Barta and Temple with polynomials for a Coulomb-plus-linear potential in a ball

(a) A particle in the unit ball, with ψ = 0 on the boundary, has H = −∇² + V with V = 3/r + 2r (ħ²/2m = 1). E₀ is its lowest energy. Enclose E₀.
(b) As in (a), with V = 3/r + 8r.
(c) As in (a), with V = 3/r + 20r.

Bounds are rounded outwards (lower ones down, upper ones up), the second level without V is rounded down, and energy variances are rounded up. Gaps and percentages come from the rounded numbers as printed.

(a) The ground state has no node, so work among radial states. Here ∇²ψ = ψ″ + 2ψ′/r, with weight r².

If ψ > 0 inside, Barta's inequality gives E₀ ≥ inf U, where U = Hψ/ψ.

For ψ = (1 − r)(1 + 10r/11) = 1 − r/11 − 10r²/11, Hψ = 35/(11r) + 57/11 − 8r/11 − 2r²/11 − 20r³/11, and
  r(1 − r)(11 + 10r)(U − 15) = 35 − 108r + 7r² + 148r³ − 20r⁴ = (r − 1/2)²[r(128 − 20r) + 140] ≥ 0
so E₀ ≥ 15.

For ψ = (1 − r)(1 + 5r/2 − 2r²) = 1 + 3r/2 − 9r²/2 + 2r³, Hψ = 63/2 − 71r/2 + 9r² − 9r³ + 4r⁴, and
  (2 + 5r − 4r²)(U − 151/9) = 265/9 − 827r/9 + 694r²/9 − 8r³ = (r − 2/3)²(265/4 − 8r) + 7r²/36 ≥ 0
so E₀ ≥ 151/9 > 16.777.

Without V the second level of this sector is 4π² > 39. As
  r(V − 5) = 3 − 5r + 2r² = (1 − r)(3 − 2r) ≥ 0
H's second level is E₁ ≥ 39 + 5 = 44 = ρ. If E₁ ≥ ρ, then (H − E₀)(H − ρ) ≥ 0, so a state of mean energy η < ρ and variance σ² gives Temple's bounds η − σ²/(ρ − η) ≤ E₀ ≤ η.

For ψ = 1 + 3r/2 − 9r²/2 + 2r³, (H − 18)ψ = 27/2 − 125r/2 + 90r² − 45r³ + 4r⁴. Averaging over the normalized measure, ⟨rⁿ⟩ = 3/(n + 3). Then
  ‖ψ‖² = ⟨1 + 3r − 27r²/4 − 19r³/2 + 105r⁴/4 − 18r⁵ + 4r⁶⟩ = 1 + 9/4 − 81/20 − 19/4 + 45/4 − 27/4 + 4/3 = 17/60
  (ψ, (H − 18)ψ) = ⟨27/2 − 169r/4 − 129r²/2 + 1593r³/4 − 1187r⁴/2 + 777r⁵/2 − 108r⁶ + 8r⁷⟩ = 27/2 − 507/16 − 387/10 + 1593/8 − 3561/14 + 2331/16 − 36 + 12/5 = −9/280
  ‖(H − 18)ψ‖² = ⟨729/4 − 3375r/2 + 25345r²/4 − 12465r³ + 13833r⁴ − 8600r⁵ + 2745r⁶ − 360r⁷ + 16r⁸⟩ = 729/4 − 10125/8 + 15207/4 − 12465/2 + 41499/7 − 3225 + 915 − 108 + 48/11 = 411/616
so η = 18 + (−9/280)/(17/60) = 4257/238 and σ² = (411/616)/(17/60) − (27/238)² < 2.35. Thus E₀ ≥ 4257/238 − 2.35/(44 − 4257/238) > 17.796.

So 17.796 ≤ E₀ ≤ 17.887, a gap of 0.89% of the kinetic energy (10.2). Numerically (uncertified) E₀ ≈ 17.8326. On the same scale the lower bounds 15.000, 16.777 and 17.796 miss it by 28%, 10% and 0.36%, and the upper by 0.53%.

(b) For ψ = (1 − r)(1 + r/2) = 1 − r/2 − r²/2, Hψ = 4/r + 3/2 + 13r/2 − 4r² − 4r³, and
  r(1 − r)(2 + r)(U − 71/4) = 8 − 65r/2 + 123r²/4 + 39r³/4 − 8r⁴ = (r − 1/2)²[(1 − r)(25/4 + 8r) + 779/32] + (125/32)(r − 3/10)² ≥ 0
so E₀ ≥ 71/4 = 17.75.

For ψ = (1 − r)(1 + 5r/2 − 2r²) = 1 + 3r/2 − 9r²/2 + 2r³, Hψ = 63/2 − 59r/2 + 18r² − 36r³ + 16r⁴, and
  (2 + 5r − 4r²)(U − 81/4) = 45/2 − 389r/4 + 121r² − 32r³ = (r − 1/2)²(89 − 32r) + (1/4)(1 − r) ≥ 0
so E₀ ≥ 81/4 = 20.25.

As
  r(V − 39/4) = 3 − 39r/4 + 8r² = 8(r − 39/64)² + 15/512 ≥ 0
H's second level is E₁ ≥ 39 + 39/4 > 48 = ρ.

For ψ = 1 + 3r/2 − 9r²/2 + 2r³, (H − 21)ψ = 21/2 − 61r + 225r²/2 − 78r³ + 16r⁴. Averaging over the normalized measure, ⟨rⁿ⟩ = 3/(n + 3). Then
  ‖ψ‖² = ⟨1 + 3r − 27r²/4 − 19r³/2 + 105r⁴/4 − 18r⁵ + 4r⁶⟩ = 1 + 9/4 − 81/20 − 19/4 + 45/4 − 27/4 + 4/3 = 17/60
  (ψ, (H − 21)ψ) = ⟨21/2 − 181r/4 − 105r²/4 + 1545r³/4 − 2917r⁴/4 + 600r⁵ − 228r⁶ + 32r⁷⟩ = 21/2 − 543/16 − 63/4 + 1545/8 − 8751/28 + 225 − 76 + 48/5 = 1/560
  ‖(H − 21)ψ‖² = ⟨441/4 − 1281r + 12167r²/2 − 15363r³ + 90033r⁴/4 − 19502r⁵ + 9684r⁶ − 2496r⁷ + 256r⁸⟩ = 441/4 − 3843/4 + 36501/10 − 15363/2 + 270099/28 − 29253/4 + 3228 − 3744/5 + 768/11 = 201/770
so η = 21 + (1/560)/(17/60) = 9999/476 and σ² = (201/770)/(17/60) − (3/476)² < 0.922. Thus E₀ ≥ 9999/476 − 0.922/(48 − 9999/476) > 20.972.

So 20.972 ≤ E₀ ≤ 21.007, a gap of 0.35% of the kinetic energy (10.0). Numerically (uncertified) E₀ ≈ 20.9955. On the same scale the lower bounds 17.750, 20.250 and 20.972 miss it by 32%, 7.5% and 0.24%, and the upper by 0.12%.

(c) For ψ = (1 − r)(1 − r/2) = 1 − 3r/2 + r²/2, Hψ = 6/r − 15/2 + 43r/2 − 30r² + 10r³, and
  r(2 − r)(U − 191/8) = 12 − 203r/4 + 511r²/8 − 20r³ = (r − 1/2)²(69/2 − 20r) + (75/8)(r − 3/5)² ≥ 0
so E₀ ≥ 191/8 = 23.875.

For ψ = (1 − r)(1 + r − r²) = 1 − 2r² + r³, Hψ = 3/r + 12 + 2r + 3r² − 40r³ + 20r⁴, and
  r(1 + r − r²)(U − 25) = 3 − 10r − 8r² + 45r³ − 20r⁴ = (r − 2/5)²[r(29 − 20r) + 92/5] + 7/125 + 2r/25 ≥ 0
so E₀ ≥ 25.

As
  r(V − 46/3) = 3 − 46r/3 + 20r² = 20(r − 23/60)² + 11/180 ≥ 0
H's second level is E₁ ≥ 39 + 46/3 > 54 = ρ.

For ψ = 1 + r − 4r² + 2r³, (H − 27)ψ = 1/r − 43r + 134r² − 134r³ + 40r⁴. Averaging over the normalized measure, ⟨rⁿ⟩ = 3/(n + 3). Then
  ‖ψ‖² = ⟨1 + 2r − 7r² − 4r³ + 20r⁴ − 16r⁵ + 4r⁶⟩ = 1 + 3/2 − 21/5 − 2 + 60/7 − 6 + 4/3 = 43/210
  (ψ, (H − 27)ψ) = ⟨1/r + 1 − 47r + 93r² + 172r³ − 716r⁴ + 844r⁵ − 428r⁶ + 80r⁷⟩ = 3/2 + 1 − 141/4 + 279/5 + 86 − 2148/7 + 633/2 − 428/3 + 24 = 11/420
  ‖(H − 27)ψ‖² = ⟨1/r² − 86 + 268r + 1581r² − 11444r³ + 29480r⁴ − 39352r⁵ + 28676r⁶ − 10720r⁷ + 1600r⁸⟩ = 3 − 86 + 201 + 4743/5 − 5722 + 88440/7 − 14757 + 28676/3 − 3216 + 4800/11 = 1058/1155
so η = 27 + (11/420)/(43/210) = 2333/86 and σ² = (1058/1155)/(43/210) − (11/86)² < 4.46. Thus E₀ ≥ 2333/86 − 4.46/(54 − 2333/86) > 26.961.

So 26.961 ≤ E₀ ≤ 27.128, a gap of 1.7% of the kinetic energy (9.94). Numerically (uncertified) E₀ ≈ 27.1119. On the same scale the lower bounds 23.875, 25.000 and 26.961 miss it by 33%, 21% and 1.5%, and the upper by 0.16%.